Proving the ground-state spin of a square-planar d⁷ complex as the hopping varies

The cluster has seven orbitals and 11 electrons, with model parameters in eV:
- ion A: orbitals xz, yz, xy, z² and x²−y² at ε = −11, with x²−y² raised by 0.5; U = 3, J = 0.5
- ligand L: orbitals z² and x²−y² at ε = 0; no interaction
Each atom has Σ εᵢnᵢ + U Σ nᵢ↑nᵢ↓, plus Kanamori's (U − 5J/2)nᵢnⱼ − 2J Sᵢ·Sⱼ + J(c†ᵢ↑c†ᵢ↓cⱼ↓cⱼ↑ + h.c.) for each pair of its orbitals. The hopping −t Σσ (c†ᵢσ cⱼσ + h.c.) has t = 1 for A(z²)–L(z²); t = 1.7 for A(x²−y²)–L(x²−y²). Ligand orbitals are named after the d orbitals whose symmetry they share.

Let H(λ) be this Hamiltonian with every hopping multiplied by λ. E(S) is the finite model's lowest energy with 11 electrons and total spin S. Which spin is lowest at each point of 0.8 ≤ λ ≤ 1.6?

Lower bounds are rounded down, intervals where the spin is proved are rounded inwards, and those that contain a crossing outwards. Percentages come from the printed intervals.

Values on a grid prove nothing in between, but each E is a minimum of functions linear in λ, and so is concave. It therefore lies above the chord through any two lower bounds, between their points, and below the straight line ⟨H(λ)⟩ of any one trial state, whose slope is that state's hopping energy per unit λ. The lower bounds below come from verified Cholesky factorizations (the numbers of multiplets are 112 for S = 1/2 and 35 for S = 3/2; 0.08 s in all), and the lines from the lowest state at each point, rounded upwards.

λ | E(1/2) ≥ | line above E(1/2) | E(3/2) ≥ | line above E(3/2)
0.8 | −38.2416 | −35.9239 − 2.8969λ | −38.6588 | −37.4712 − 1.4843λ
1.086 | −39.1265 | −35.5813 − 3.2643λ | −39.1274 | −37.1995 − 1.7751λ
1.1 | −39.1723 | −35.5658 − 3.2785λ | −39.1523 | −37.1866 − 1.7868λ
1.6 | −40.9140 | −35.0734 − 3.6503λ | −40.1317 | −36.7713 − 2.1001λ

The lines above E(1/2) from λ = 1.1 and 1.6 meet at λ ≈ 1.32437, at a height of −39.9077. The rival chord, under E(3/2), is at −39.5918 there and clears both ends too, so S = 1/2 on that whole interval. Between λ = 0.8 and 1.086, the chord under E(1/2) minus the line −37.4712 − 1.4843λ above E(3/2) goes from 0.41704 to −0.0433502, which gives S = 3/2 from 0.8 up to 1.059. Between λ = 1.1 and 1.086, the chord under E(3/2) minus the line −35.5658 − 3.2785λ above E(1/2) goes from 0.01985 to −0.001149, which gives S = 1/2 from 1.1 down to 1.087. The points were chosen one at a time, each near the middle of a long stretch that was still open. Using every interval's chords and the lines from its two ends, they decide this much:

point added | proved | share of the range left open
0.8 and 1.6 | S = 3/2 on (0.8, 1.024); S = 1/2 on (1.168, 1.6) | 18%
1.1 | S = 3/2 on (0.8, 1.0846); S = 1/2 on (1.0879, 1.6) | 0.41%
1.086 | S = 3/2 on (0.8, 1.0865); S = 1/2 on (1.08673, 1.6) | 0.029%

The quartet and the doublet cross somewhere in 1.08650 ≤ λ ≤ 1.08673. At λ = 1.086 their lines' slopes are −1.7751 and −3.2643, so raising λ favours the doublet.